Classical spins with pseudo-dipolar and compass terms on the bcc lattice, with J₁, P₁, K₂ and J₃

The infinite bcc lattice consists of the integer points (x, y, z) with all three coordinates even or all odd, with metric R² = x² + y² + z². Each site has a classical unit vector S in three dimensions, and each pair of class 1 has the energy J₁ S·S′ + P₁(n·S)(n·S′), each pair of class 2 has the energy K₂(n·S)(n·S′) and each pair of class 3 has the energy J₃ S·S′. For the separation (x, y, z) from S to S′, n is the shortest integer vector along it.

class | R² | example | pairs per site
1 | 3 | (0,0,0) to (1,1,1) | 4
2 | 4 | (0,0,0) to (2,0,0) | 3
3 | 8 | (0,0,0) to (2,2,0) | 6

Bound the ground-state energy per site, E₀, for (J₁, P₁, K₂, J₃) = (−2, 2, −1, −1), (6, −3, −2, −1), (2, −2, 2, 1) and (−1, −3, −2, 2).

Decimal bounds are rounded outwards (lower ones down, upper ones up). Gaps come from the printed bounds.

The Luttinger–Tisza method relaxes |S| = 1 on every site to ⟨|S|²⟩ = 1 on average. The energy is then a quadratic form in Fourier modes, so E₀ ≥ min λ(k), where λ is the lowest eigenvalue of Λ = ½ Σ M e^(ik·r), summed over the separations r, with M the matrix of a bond S·MS′. Here k·r = ux + vy + wz. The nonzero upper entries are
Λ(x,x) = 4J₁ cos u cos v cos w + 4P₁ cos u cos v cos w + K₂ cos 2u + 2J₃(cos 2u cos 2v + cos 2u cos 2w + cos 2v cos 2w)
Λ(x,y) = −4P₁ sin u sin v cos w
Λ(x,z) = −4P₁ sin u cos v sin w
Λ(y,y) = 4J₁ cos u cos v cos w + 4P₁ cos u cos v cos w + K₂ cos 2v + 2J₃(cos 2u cos 2v + cos 2u cos 2w + cos 2v cos 2w)
Λ(y,z) = −4P₁ cos u sin v sin w
Λ(z,z) = 4J₁ cos u cos v cos w + 4P₁ cos u cos v cos w + K₂ cos 2w + 2J₃(cos 2u cos 2v + cos 2u cos 2w + cos 2v cos 2w)

Symmetric points of the zone, with some exact eigenvalues, are:
k₁ = (0°, 0°, 0°): 4J₁ + 4P₁ + K₂ + 6J₃ (×3)
k₂ = (180°, 0°, 0°): K₂ + 6J₃ − 4J₁ − 4P₁ (×3)
k₃ = (90°, 90°, 0°): −4P₁ − K₂ − 2J₃, K₂ − 2J₃, 4P₁ − K₂ − 2J₃
k₄ = (90°, 90°, 90°): 6J₃ − K₂ (×3)

For (−2, 2, −1, −1), the largest singular value of M is 4 in class 1, 1 in class 2 and 1 in class 3, so term by term E₀ ≥ −4·4 − 3·1 − 6·1 = −25.
In floating point, λ = −7, −7, −5, −5 at the symmetric points. The least found is −7.5948, at k = (71.1°, 71.1°, 71.1°). A grid of N steps along each reciprocal period misses at most B(2π/N)²/8, where B sums bounds on Λ's second derivatives in those phases. With B = 51, the grids N = 8, 64, 8192 (refined only where needed, in interval arithmetic) have the least λ = −7, −7.5867, −7.5948, and so prove E₀ ≥ −11.0, −7.649, −7.5949, in 1 s. The eigenvector there is linearly polarized.
Coplanar spins, optimized in the 5-site cell with periods (2,0,−2), (0,2,−2), (1,1,3) (directions not listed), have energies per site, coupling by coupling, of (−5.0584, 3.4662, −0.3579, −5.1713) and E ≤ −7.1214. So −7.5949 ≤ E₀ ≤ −7.1214. Relative to the size of the upper bound, the gaps were 251% (terms) and 6.6% (Luttinger–Tisza).

For (6, −3, −2, −1), the largest singular value of M is 6 in class 1, 2 in class 2 and 1 in class 3, so term by term E₀ ≥ −4·6 − 3·2 − 6·1 = −36.
Here λ = 4, −20, −8, −4 at the symmetric points. The least found is −20, at k₂. With B = 84, the grids N = 8, 64, 8192 each have the least λ = −20, and so prove E₀ ≥ −26.5, −20.11, −20.0001, in 0.1 s.
Collinear spins with periods (2,0,0), (0,2,0), (0,0,2), pointing along [0,−1,0] at (0,0,0); [0,1,0] at (1,1,1), have energies (−24, 12, −2, −6) and E = −20. So −20.0001 ≤ E₀ ≤ −20. The gaps were 80% (terms) and 0.00050% (Luttinger–Tisza, all from the grid and rounding).

For (2, −2, 2, 1), the largest singular value of M is 4 in class 1, 2 in class 2 and 1 in class 3, so term by term E₀ ≥ −4·4 − 3·2 − 6·1 = −28.
Here λ = 8, 8, −12, 4 at the symmetric points. The least found is −12, at k₃. With B = 54, the grids N = 8, 64, 8192 each have the least λ = −12, and so prove E₀ ≥ −16.2, −12.066, −12.0001, in 0.7 s.
Collinear spins with periods (1,1,1), (1,−1,1), (2,0,−2), pointing along [−1,0,−1] at (0,0,0); [1,0,1] at (2,0,0), have energies (0, −8, −2, −2) and E = −12. So −12.0001 ≤ E₀ ≤ −12. The gaps were 133% (terms) and 0.00083% (Luttinger–Tisza, all from the grid and rounding).

For (−1, −3, −2, 2), the largest singular value of M is 10 in class 1, 2 in class 2 and 2 in class 3, so term by term E₀ ≥ −4·10 − 3·2 − 6·2 = −58.
Here λ = −6, 26, −14, 14 at the symmetric points. The least found is −15, at k = (60°, 60°, 0°). With B = 114, the grids N = 8, 64, 8192 have the least λ = −14.8284, −14.9967, −15.0000, and so prove E₀ ≥ −23.7, −15.14, −15.0001, in 2 s. The eigenvector there is linearly polarized.
Noncoplanar spins, optimized in the 27-site cell with periods (3,3,3), (3,−3,3), (−3,3,3) (directions not listed), have energies (−1.00206, −11.84793, 0.94860, −2.97275) and E ≤ −14.8741. So −15.0001 ≤ E₀ ≤ −14.8741. The gaps were 290% (terms) and 0.85% (Luttinger–Tisza).